An atom without the Pauli principle: 26 bosons around a charge 39

In atomic units and in the continuum, 26 bosons of unit mass around a fixed charge 39 have H = Σ (pᵢ²/2 − 39/rᵢ) + Σ 1/rᵢⱼ, with 325 pairs. Bound the lowest energy E.

Final and intermediate bounds are rounded outwards (lower ones down, upper ones up), with their coefficients rounded in the safe direction. Gaps and percentages come from the printed numbers.

1. No repulsion. All 26 can be in 1s, so E ≥ −26·39²/2 ≥ −19780.

2. Pair projections. Let Pᵢ project particle i on e^(−39r), outside which its energy is at least −1521/8. Two particles in e^(−39r) have ⟨r₁₂⟩ = 35/624, so by Cauchy–Schwarz 1/rᵢⱼ ≥ (624/35)PᵢPⱼ. With n = Σ Pᵢ,
H ≥ −19773/4 − 4563n/8 + (312/35)n(n − 1).
Raising n lowers this while n < 4095/128, so the worst n is 26: E ≥ −19773/4 − 59319/4 + 40560/7 = −97851/7 ≥ −13980.

3. Onsager's inequality with a fitted potential. The kernel (1 − e^(−μr))/r < 1/r is positive definite, and completing its square about a potential u(r)/r with u(0) = 0 gives Σ 1/rᵢⱼ ≥ Σ u(rᵢ)/rᵢ − ½∫(u′² + u″²/μ²)dr − 13μ. Choose a positive orbital φ with the cusp 39, and read off the Φ = u/r that makes it the ground state of p²/2 − 39/r + Φ. The rows are at and near φ's optimized power.
For φ = y^0.5·e^(−27.5r) with y = 1/(1 + 23r), the level is −378.125 and Φ = 580.75y + 198.375y². Then u′ = 382.375y² + 396.75y³, u″ = −23(764.75y³ + 1190.25y⁴) and dr = −dy/(23y²), so
∫u′² = (382.375²/3 + 382.375·198.375 + 0.8·198.375²)/23 ≤ 6786, ∫u″² = 23·(0.8·382.375² + 4·382.375·198.375 + 36·198.375²/7) ≤ 14330000,
and μ = 100 gives E ≥ −26·378.125 − 6786/2 − 14330000/(2·100²) − 1300 ≥ −15250.
For φ = y·e^(−24r) with y = 1/(1 + 15r), the level is −288 and Φ = 585y + 225y². Then u′ = 360y² + 450y³, u″ = −15(720y³ + 1350y⁴) and dr = −dy/(15y²), so
∫u′² = (360²/3 + 360·225 + 0.8·225²)/15 = 10980, ∫u″² = 15·(0.8·360² + 4·360·225 + 36·225²/7) ≤ 10330000,
and μ = 90 gives E ≥ −26·288 − 10980/2 − 10330000/(2·90²) − 1170 ≥ −14790.
For φ = y²·e^(−19r) with y = 1/(1 + 10r), the level is −180.5 and Φ = 580y + 300y². Then u′ = 280y² + 600y³, u″ = −10(560y³ + 1800y⁴) and dr = −dy/(10y²), so
∫u′² = (280²/3 + 280·300 + 0.8·300²)/10 ≤ 18220, ∫u″² = 10·(0.8·280² + 4·280·300 + 36·300²/7) ≤ 8616000,
and μ = 90 gives E ≥ −26·180.5 − 18220/2 − 8616000/(2·90²) − 1170 ≥ −15510.

4. A trial state. All 26 in e^(−ζr), where ⟨1/r₁₂⟩ = 5ζ/8, have ⟨H⟩ = 13ζ² − 1014ζ + 1625ζ/8. At ζ = 499/16, E ≤ −26·(499/16)²/2 ≤ −12640.

Result: −13980 ≤ E ≤ −12640. Relative to the trial energy's rise above step 1, 7140, the gaps are 18.8% (pair projections) and 30.1% (Onsager, fitted orbital). The best product state has −12760 (uncertified), 1220 above the lower bound and 120 below the upper. For the power 1, the terms in μ come to about 1810, or 84.2% of that bound's gap of 2150.

Second case. 26 bosons of unit mass around a fixed charge 52 have H = Σ (pᵢ²/2 − 52/rᵢ) + Σ 1/rᵢⱼ, with 325 pairs.

1. No repulsion. All 26 can be in 1s, so E ≥ −26·52²/2 ≥ −35160.

2. Pair projections. Let Pᵢ project particle i on e^(−52r), outside which its energy is at least −338. Two particles in e^(−52r) have ⟨r₁₂⟩ = 35/832, so by Cauchy–Schwarz 1/rᵢⱼ ≥ (832/35)PᵢPⱼ. With n = Σ Pᵢ,
H ≥ −8788 − 1014n + (416/35)n(n − 1).
Raising n lowers this while n < 1365/32, so the worst n is 26: E ≥ −8788 − 26364 + 54080/7 = −191984/7 ≥ −27430.

3. Hulthén screening. With v = δ/(e^(δr) − 1), 26 bosons in the potential −52v have at least S = −13(52 − δ/2)² = −35152 + 676δ − 13δ²/4. A cloud with potential Q(1/r − v) turns p²/2 − 52/r into Q/52 of the screened operator plus 1 − Q/52 of the bare one, and each is filled separately. The kernel w = 1/r − v has a positive Fourier transform (Mathieu's inequality), and w(0) = δ/2. So the w-energy of 26 unit charges and a central −Q, self-energies included, isn't negative: Σ 1/rᵢⱼ ≥ QΣ w(rᵢ) − (26 + Q²)δ/4. The rows show the best Q from a scan of integers, and a few others.
Q = 13: E ≥ (1/4)S − (3/4)·35160 − (26/4 + 169/4)δ ≥ −35160 + 120.2δ − 0.8125δ², at least −30720 for δ = 74.
Q = 18: E ≥ (9/26)S − (17/26)·35160 − (26/4 + 324/4)δ ≥ −35160 + 146.5δ − 1.125δ², at least −30400 for δ = 65.
Q = 26: E ≥ (1/2)S − (1/2)·35160 − (26/4 + 676/4)δ ≥ −35160 + 162.5δ − 1.625δ², at least −31100 for δ = 50.

4. Onsager's inequality with a fitted potential. The kernel (1 − e^(−μr))/r < 1/r is positive definite, and completing its square about a potential u(r)/r with u(0) = 0 gives Σ 1/rᵢⱼ ≥ Σ u(rᵢ)/rᵢ − ½∫(u′² + u″²/μ²)dr − 13μ.
For φ = y^0.3·e^(−41.5r) with y = 1/(1 + 35r), the level is −861.125 and Φ = 803.25y + 238.875y². Then u′ = 564.375y² + 477.75y³, u″ = −35(1128.75y³ + 1433.25y⁴) and dr = −dy/(35y²), so
∫u′² = (564.375²/3 + 564.375·238.875 + 0.8·238.875²)/35 ≤ 8190, ∫u″² = 35·(0.8·564.375² + 4·564.375·238.875 + 36·238.875²/7) ≤ 38070000,
and μ = 140 gives E ≥ −26·861.125 − 8190/2 − 38070000/(2·140²) − 1820 ≥ −29280.
For φ = y^0.66·e^(−38.14r) with y = 1/(1 + 21r), the level is −727.3298 and Φ = 819.6804y + 241.5798y². Then u′ = 578.1006y² + 483.1596y³, u″ = −21(1156.2012y³ + 1449.4788y⁴) and dr = −dy/(21y²), so
∫u′² = (578.1006²/3 + 578.1006·241.5798 + 0.8·241.5798²)/21 ≤ 14180, ∫u″² = 21·(0.8·578.1006² + 4·578.1006·241.5798 + 36·241.5798²/7) ≤ 23650000,
and μ = 120 gives E ≥ −26·727.3298 − 14180/2 − 23650000/(2·120²) − 1560 ≥ −28390.
For φ = y·e^(−36r) with y = 1/(1 + 16r), the level is −648 and Φ = 832y + 256y². Then u′ = 576y² + 512y³, u″ = −16(1152y³ + 1536y⁴) and dr = −dy/(16y²), so
∫u′² = (576²/3 + 576·256 + 0.8·256²)/16 ≤ 19410, ∫u″² = 16·(0.8·576² + 4·576·256 + 36·256²/7) ≤ 19080000,
and μ = 110 gives E ≥ −26·648 − 19410/2 − 19080000/(2·110²) − 1430 ≥ −28780.

5. A trial state. All 26 in e^(−ζr), where ⟨1/r₁₂⟩ = 5ζ/8, have ⟨H⟩ = 13ζ² − 1352ζ + 1625ζ/8. At ζ = 707/16, E ≤ −26·(707/16)²/2 ≤ −25380.

Result: −27430 ≤ E ≤ −25380. Relative to the trial energy's rise above step 1, 9780, the gaps are 21.0% (pair projections), 51.3% (Onsager, Hulthén cloud) and 30.8% (Onsager, fitted orbital). The best product state has −25500 (uncertified). For the power 0.66, the terms in μ come to about 2380, or 79.1% of that bound's gap of 3010.

Third case. 26 bosons of unit mass around a fixed charge 78 have H = Σ (pᵢ²/2 − 78/rᵢ) + Σ 1/rᵢⱼ, with 325 pairs.

1. No repulsion. All 26 can be in 1s, so E ≥ −26·78²/2 ≥ −79100.

2. Pair projections. Let Pᵢ project particle i on e^(−78r), outside which its energy is at least −1521/2. Two particles in e^(−78r) have ⟨r₁₂⟩ = 35/1248, so by Cauchy–Schwarz 1/rᵢⱼ ≥ (1248/35)PᵢPⱼ. With n = Σ Pᵢ,
H ≥ −19773 − 4563n/2 + (624/35)n(n − 1).
Raising n lowers this while n < 4095/64, so the worst n is 26: E ≥ −19773 − 59319 + 81120/7 = −472524/7 ≥ −67510.

3. Onsager's inequality with a fitted potential. The kernel (1 − e^(−μr))/r < 1/r is positive definite, and completing its square about a potential u(r)/r with u(0) = 0 gives Σ 1/rᵢⱼ ≥ Σ u(rᵢ)/rᵢ − ½∫(u′² + u″²/μ²)dr − 13μ.
For φ = y^0.2·e^(−67.2r) with y = 1/(1 + 54r), the level is −2257.92 and Φ = 1308.96y + 349.92y². Then u′ = 959.04y² + 699.84y³, u″ = −54(1918.08y³ + 2099.52y⁴) and dr = −dy/(54y²), so
∫u′² = (959.04²/3 + 959.04·349.92 + 0.8·349.92²)/54 ≤ 13710, ∫u″² = 54·(0.8·959.04² + 4·959.04·349.92 + 36·349.92²/7) ≤ 146300000,
and μ = 220 gives E ≥ −26·2257.92 − 13710/2 − 146300000/(2·220²) − 2860 ≥ −69940.
For φ = y^0.4·e^(−64.4r) with y = 1/(1 + 34r), the level is −2073.68 and Φ = 1338.24y + 323.68y². Then u′ = 1014.56y² + 647.36y³, u″ = −34(2029.12y³ + 1942.08y⁴) and dr = −dy/(34y²), so
∫u′² = (1014.56²/3 + 1014.56·323.68 + 0.8·323.68²)/34 ≤ 22220, ∫u″² = 34·(0.8·1014.56² + 4·1014.56·323.68 + 36·323.68²/7) ≤ 90980000,
and μ = 200 gives E ≥ −26·2073.68 − 22220/2 − 90980000/(2·200²) − 2600 ≥ −68770.
For φ = y^0.8·e^(−62r) with y = 1/(1 + 20r), the level is −1922 and Φ = 1312y + 288y². Then u′ = 1024y² + 576y³, u″ = −20(2048y³ + 1728y⁴) and dr = −dy/(20y²), so
∫u′² = (1024²/3 + 1024·288 + 0.8·288²)/20 ≤ 35540, ∫u″² = 20·(0.8·1024² + 4·1024·288 + 36·288²/7) ≤ 48910000,
and μ = 160 gives E ≥ −26·1922 − 35540/2 − 48910000/(2·160²) − 2080 ≥ −70780.

4. A trial state. All 26 in e^(−ζr), where ⟨1/r₁₂⟩ = 5ζ/8, have ⟨H⟩ = 13ζ² − 2028ζ + 1625ζ/8. At ζ = 1123/16, E ≤ −26·(1123/16)²/2 ≤ −64040.

Result: −67510 ≤ E ≤ −64040. Relative to the trial energy's rise above step 1, 15060, the gaps are 23.0% (pair projections) and 31.4% (Onsager, fitted orbital). The best product state has −64150 (uncertified). For the power 0.4, the terms in μ come to about 3740, or 79.1% of that bound's gap of 4730.